H₆⁵⁺ as a ladder: a two-sided bound from Temple's inequality, with the next level bounded by Sturmians

An electron moves around these fixed nuclei, with positions (x, y, z) in bohr:
  1: charge 1 at (0.7, 0.35, 0)
  2: charge 1 at (0.7, −0.35, 0)
  3: charge 1 at (0, 0.35, 0)
  4: charge 1 at (0, −0.35, 0)
  5: charge 1 at (−0.7, 0.35, 0)
  6: charge 1 at (−0.7, −0.35, 0)
E is the ground-state energy. In atomic units, without the constant repulsion between the nuclei, H = −∇²/2 + V, where V is the sum over the nuclei of −(charge)/(distance from the nucleus). Write Δ for ∇².
A variational calculation with many Gaussians gives E ≈ −6.256 (computed). It guides the search, but the proof does not rely on it. The task is to bound E from both sides, without a basis set. Proved bounds are rounded outwards at each step, and the window comes from the printed bounds.

Let E₁ be the next level among states that are even in x, y and z, as the lowest one is. On these states (H − E)(H − E₁) ≥ 0, as no level lies between. For a trial state with mean ⟨H⟩ < E₁ and variance σ² = ⟨H²⟩ − ⟨H⟩², that gives
  ⟨H⟩ − σ²/(E₁ − ⟨H⟩) ≤ E ≤ ⟨H⟩ (Temple's inequality).
E₁ may be replaced by a proved lower bound that is still above ⟨H⟩, but not by a variational estimate, which is too high. So first bound E₁ from below.

Let T = (k² − ∇²)/2. By the Birman–Schwinger principle, H has as many levels below −k²/2 as −kT⁻¹V has eigenvalues above k. For one nucleus of charge Z, that operator's eigenvalues are Z/n, and its eigenfunctions are the Sturmians of shell n, which are hydrogen-like orbitals that all have the exponent k. Keep the shells n ≤ N on each nucleus, and raise its other eigenvalues to Z/(N + 1). In the inner product ⟨f|T|g⟩, that gives
  −kT⁻¹V ≤ C + F,
where the number C is the sum of Z/(N + 1) over the nuclei, and F is the sum of Z(1/n − 1/(N + 1)) times the projection on each shell that is kept. F has finite rank, so its eigenvalues are those of a small matrix of the Sturmians' overlaps. These are polynomials times exponentials, such as (1 + kR) exp(−kR) for two 1s Sturmians a distance R apart. If C plus F's second largest eigenvalue on these states is at most k, then E₁ ≥ −k²/2. Each step tries one more shell on each group of nuclei, up to N = 3, and keeps the best if it gains enough. Here are the smallest such k, rounded up, as shells are added, where N is listed for the groups of nuclei {1, 2, 5, 6} and {3, 4}:
  N | size of the matrix | C | k | F's two largest eigenvalues | −k²/2, rounded down
  1, 1 | 2 | 3.000 | 3.35 | 1.020, 0.343 | −5.7
  2, 1 | 5 | 2.333 | 2.84 | 1.654, 0.501 | −4.1 (kept)
  1, 2 | 4 | 2.667 | 3.1 | 1.378, 0.431 | −4.9
  3, 1 | 11 | 2.000 | 2.62 | 2.084, 0.620 | −3.5
  2, 2 | 7 | 2.000 | 2.55 | 2.128, 0.546 | −3.3 (kept)
  3, 2 | 13 | 1.667 | 2.36 | 2.564, 0.693 | −2.8 (kept)
  2, 3 | 11 | 1.833 | 2.51 | 2.315, 0.675 | −3.2
One more step, not shown, raises the bound by less than 5% of its distance from the computed E, so it is not kept. At k = 2.36, the condition was verified in interval arithmetic, which proves E₁ ≥ −2.8.

Terms that are alike share a coefficient, and are written as sums:
  Σ is over all the nuclei
  Σ_B is over nuclei 3 and 4
  Σ_K is over the pairs (1, 2) and (5, 6), 0.70 apart
  Σ_L is over the pairs (1, 3), (2, 4), (5, 3) and (6, 4), 0.70 apart
  Σ_M is over the pair (3, 4), 0.70 apart
  Σ_N is over the pairs (1, 4), (2, 3), (5, 4) and (6, 3), 0.99 apart
  Σ_U is over the triples (1, 3, 4), (2, 4, 3), (5, 3, 4) and (6, 4, 3)
Inside a sum, a, b and d are the electron's distances from the first, second and third nucleus. So |∇a| = 1 and Δa = 2/a, and c = ∇a·∇b is the cosine of the angle between the directions to the two nuclei. Also r² = x² + y² + z².

Now take ψ = P, with P a combination of Slater-like functions, so that Hψ = VP − ΔP/2. The variance is the mean square of Hψ/ψ − ⟨H⟩, the deviation of the local energy. The tables of regions show where that is large, but do not steer the search. Each round scans a fixed list of functions, with exponents and constants sized from the variational calculation, skipping any that are nearly combinations of those in use. Of the candidates that do not raise ⟨H⟩ too far, it keeps the one that gives the least σ². The others shown are sampled afterwards, favouring a low σ² or ⟨H⟩ but leaving out near-ties with the one kept. These rounds are only computed, and the last state is then treated rigorously.

Using the computed E, draw an exponent at random near 0.9√(−2E), and round it. Start with equal orbitals on all the nuclei, P = Σ(exp(−3.4a)).
Then ⟨H⟩ ≈ −5.78 and σ² ≈ 20. Temple's correction is about 20/3.0 ≈ 6.7.

Round 1. The variance comes from these regions:
  region | probability | share of σ² | mean deviation there
  within 0.3 of nucleus 1, 2, 5 or 6 | 19% | 66% | 4
  within 0.3 of nucleus 3 or 4 | 12% | 24% | 2
  in between | 67% | 10% | −1.4
  over 1 from every nucleus | 2% | under 0.5% | −1.3
Some of the candidates have these Laplacians:
  f = Σ_N(exp(−1.7a − 1.7b)), Δf = Σ_N((−3.4/a − 3.4/b + 5.78(1 + c)) exp(−1.7a − 1.7b)).
With the coefficients that minimize σ² for each of the 90 candidates, the results include:
  function | its coefficient | ⟨H⟩ | σ²
  Σ_M(exp(−3.4b)/(2 + a) + exp(−3.4a)/(2 + b)) | 1.0 | −5.873 | 19.1
  Σ_U((a + b + d) exp(−1.2a − 1.2b − 1.2d)) | 4.5 | −6.229 | 0.247
  Σ_K(exp(−3.4b)/(2 + a) + exp(−3.4a)/(2 + b)) | −0.97 | −5.907 | 18.4
  Σ_N(exp(−1.7a − 1.7b)) | 76 | −6.196 | 0.559
Keep Σ_U((a + b + d) exp(−1.2a − 1.2b − 1.2d)). Rounded, P = Σ(exp(−3.4a)) + 4.5 Σ_U((a + b + d) exp(−1.2a − 1.2b − 1.2d)).
Then ⟨H⟩ ≈ −6.229 and σ² ≈ 0.25. Temple's correction is about 0.25/3.4 ≈ 0.074.

Round 2. The variance comes from these regions:
  region | probability | share of σ² | mean deviation there
  within 0.3 of nucleus 1, 2, 5 or 6 | 9% | 22% | −0.4
  within 0.3 of nucleus 3 or 4 | 12% | 16% | −0.4
  in between | 74% | 59% | 0.08
  over 1 from every nucleus | 5% | 3% | 0.40
Some of the candidates have these Laplacians:
  f = Σ_L(ab exp(−3a − 3b)), Δf = Σ_L((2a/b + 2b/a − 6a(2 + c) − 6b(2 + c) + 2c + 18ab(1 + c)) exp(−3a − 3b)).
  f = Σ_N(ab exp(−5a − 5b)), Δf = Σ_N((2a/b + 2b/a − 10a(2 + c) − 10b(2 + c) + 2c + 50ab(1 + c)) exp(−5a − 5b)).
  f = Σ_K((a + b) exp(−1.7a − 1.7b)), Δf = Σ_K((2/a − 3.4(a + b)/a + 2/b − 3.4(a + b)/b − 6.8(1 + c) + 5.78(1 + c)(a + b)) exp(−1.7a − 1.7b)).
With the coefficients that minimize σ² for each of the 89 candidates, the results include:
  function | its coefficient | ⟨H⟩ | σ²
  Σ_L(ab exp(−3a − 3b)) | 4.6 | −6.2333 | 0.234
  Σ_N(exp(−1.7a − 1.7b)) | 7.7 | −6.2538 | 0.0286
  Σ_N(ab exp(−5a − 5b)) | 100 | −6.2491 | 0.121
  Σ_K((a + b) exp(−1.7a − 1.7b)) | no gain (meaning under about 1%)
Keep Σ_N(exp(−1.7a − 1.7b)). Rounded, P = Σ(exp(−3.4a)) + 5 Σ_U((a + b + d) exp(−1.2a − 1.2b − 1.2d)) + 8 Σ_N(exp(−1.7a − 1.7b)).
Then ⟨H⟩ ≈ −6.2535 and σ² ≈ 0.029. Temple's correction is about 0.029/3.5 ≈ 0.0083.

Round 3. The variance comes from these regions:
  region | probability | share of σ² | mean deviation there
  within 0.3 of nucleus 1, 2, 5 or 6 | 10% | 24% | −0.21
  within 0.3 of nucleus 3 or 4 | 13% | 12% | −0.11
  in between | 73% | 61% | 0.04
  over 1 from every nucleus | 4% | 3% | 0.13
Some of the candidates have these Laplacians:
  f = z² exp(−3.4√(1 + r²))/(1 + r²), Δf = (2/(1 + r²) − 23.8z²/((1 + r²)√(1 + r²)) − 14z²/(1 + r²)² + 11.56r²z²/(1 + r²)² + 17r²z²/((1 + r²)²√(1 + r²)) + 8r²z²/(1 + r²)³) exp(−3.4√(1 + r²)).
  f = Σ_L(ab exp(−5a − 5b)), Δf = Σ_L((2a/b + 2b/a − 10a(2 + c) − 10b(2 + c) + 2c + 50ab(1 + c)) exp(−5a − 5b)).
  f = Σ_N((a + b)² exp(−1.7a − 1.7b)), Δf = Σ_N((4(a + b)/a − 3.4(a + b)²/a + 4(a + b)/b − 3.4(a + b)²/b + 4(1 + c) − 13.6(1 + c)(a + b) + 5.78(1 + c)(a + b)²) exp(−1.7a − 1.7b)).
  f = Σ_L(b exp(−3.4a)), Δf = Σ_L((2/b − 6.8b/a + 11.56b − 6.8c) exp(−3.4a)).
  f = Σ_M((a − b) exp(−3.4a) + (b − a) exp(−3.4b)), Δf = Σ_M((2/a − 2/b − 13.6 + 6.8b/a + 11.56a − 11.56b + 6.8c) exp(−3.4a) + (−2/a + 2/b − 13.6 + 6.8a/b − 11.56a + 11.56b + 6.8c) exp(−3.4b)).
  f = Σ_B(exp(−6a)), Δf = Σ_B((36 − 12/a) exp(−6a)).
  f = y² exp(−3.4√(1 + r²))/(1 + r²), Δf = (2/(1 + r²) − 23.8y²/((1 + r²)√(1 + r²)) − 14y²/(1 + r²)² + 11.56r²y²/(1 + r²)² + 17r²y²/((1 + r²)²√(1 + r²)) + 8r²y²/(1 + r²)³) exp(−3.4√(1 + r²)).
With the coefficients that minimize σ² for each of the 88 candidates, the results include:
  function | its coefficient | ⟨H⟩ | σ²
  z² exp(−3.4√(1 + r²))/(1 + r²) | −47 | −6.2555 | 0.0144
  Σ_L(ab exp(−5a − 5b)) | 28 | −6.2551 | 0.0137
  Σ_N((a + b)² exp(−1.7a − 1.7b)) | −0.10 | −6.2538 | 0.0283
  Σ_L(b exp(−3.4a)) | −0.082 | −6.2537 | 0.0282
  Σ_M((a − b) exp(−3.4a) + (b − a) exp(−3.4b)) | no gain
  Σ_B(exp(−6a)) | −0.069 | −6.2539 | 0.0276
  y² exp(−3.4√(1 + r²))/(1 + r²) | 52 | −6.2547 | 0.0193
Keep Σ_L(ab exp(−5a − 5b)). Rounded, P = Σ(exp(−3.4a)) + 3.8 Σ_U((a + b + d) exp(−1.2a − 1.2b − 1.2d)) + 6 Σ_N(exp(−1.7a − 1.7b)) + 30 Σ_L(ab exp(−5a − 5b)).
Then ⟨H⟩ ≈ −6.2551 and σ² ≈ 0.014. Temple's correction is about 0.014/3.5 ≈ 0.0040.

Round 4. The variance comes from these regions:
  region | probability | share of σ² | mean deviation there
  within 0.3 of nucleus 1, 2, 5 or 6 | 10% | 24% | −0.01
  within 0.3 of nucleus 3 or 4 | 13% | 16% | −0.04
  in between | 73% | 56% | within ±0.005
  over 1 from every nucleus | 4% | 4% | 0.10
Some of the candidates have these Laplacians:
  f = Σ_N((a − b) exp(−3.4a)), Δf = Σ_N((2/a − 2/b − 13.6 + 6.8b/a + 11.56a − 11.56b + 6.8c) exp(−3.4a)).
  f = z² exp(−6√(0.5 + r²)), Δf = (2 + 36r²z²/(0.5 + r²) + 6r²z²/((0.5 + r²)√(0.5 + r²)) − 42z²/√(0.5 + r²)) exp(−6√(0.5 + r²)).
With the coefficients that minimize σ² for each of the 87 candidates, the results include:
  function | its coefficient | ⟨H⟩ | σ²
  z² exp(−3.4√(1 + r²))/(1 + r²) | −29 | −6.2559 | 0.00795
  Σ_N((a − b) exp(−3.4a)) | 0.14 | −6.2553 | 0.0102
  Σ_N((a + b)² exp(−1.7a − 1.7b)) | no gain
  z² exp(−6√(0.5 + r²)) | −100 | −6.2556 | 0.00868
Keep z² exp(−3.4√(1 + r²))/(1 + r²). Rounded, P = Σ(exp(−3.4a)) + 4.2 Σ_U((a + b + d) exp(−1.2a − 1.2b − 1.2d)) + 5.6 Σ_N(exp(−1.7a − 1.7b)) + 20 Σ_L(ab exp(−5a − 5b)) − 30z² exp(−3.4√(1 + r²))/(1 + r²).
Then ⟨H⟩ ≈ −6.2559 and σ² ≈ 0.0080. Temple's correction is about 0.0080/3.5 ≈ 0.0023.
One more round finds a smaller σ², but it is below the search's preset floor on σ², so that state is not kept, and the search stops.

For the last state kept, integration with interval arithmetic on boxes, with separate bounds at the nuclei and far away, gives −6.25606 ≤ ⟨H⟩ ≤ −6.25566 and σ² ≤ 0.00805. Temple's correction is at most 0.00805/3.45 ≤ 0.00234, which proves −6.25840 ≤ E ≤ −6.25566, a window of 0.0027.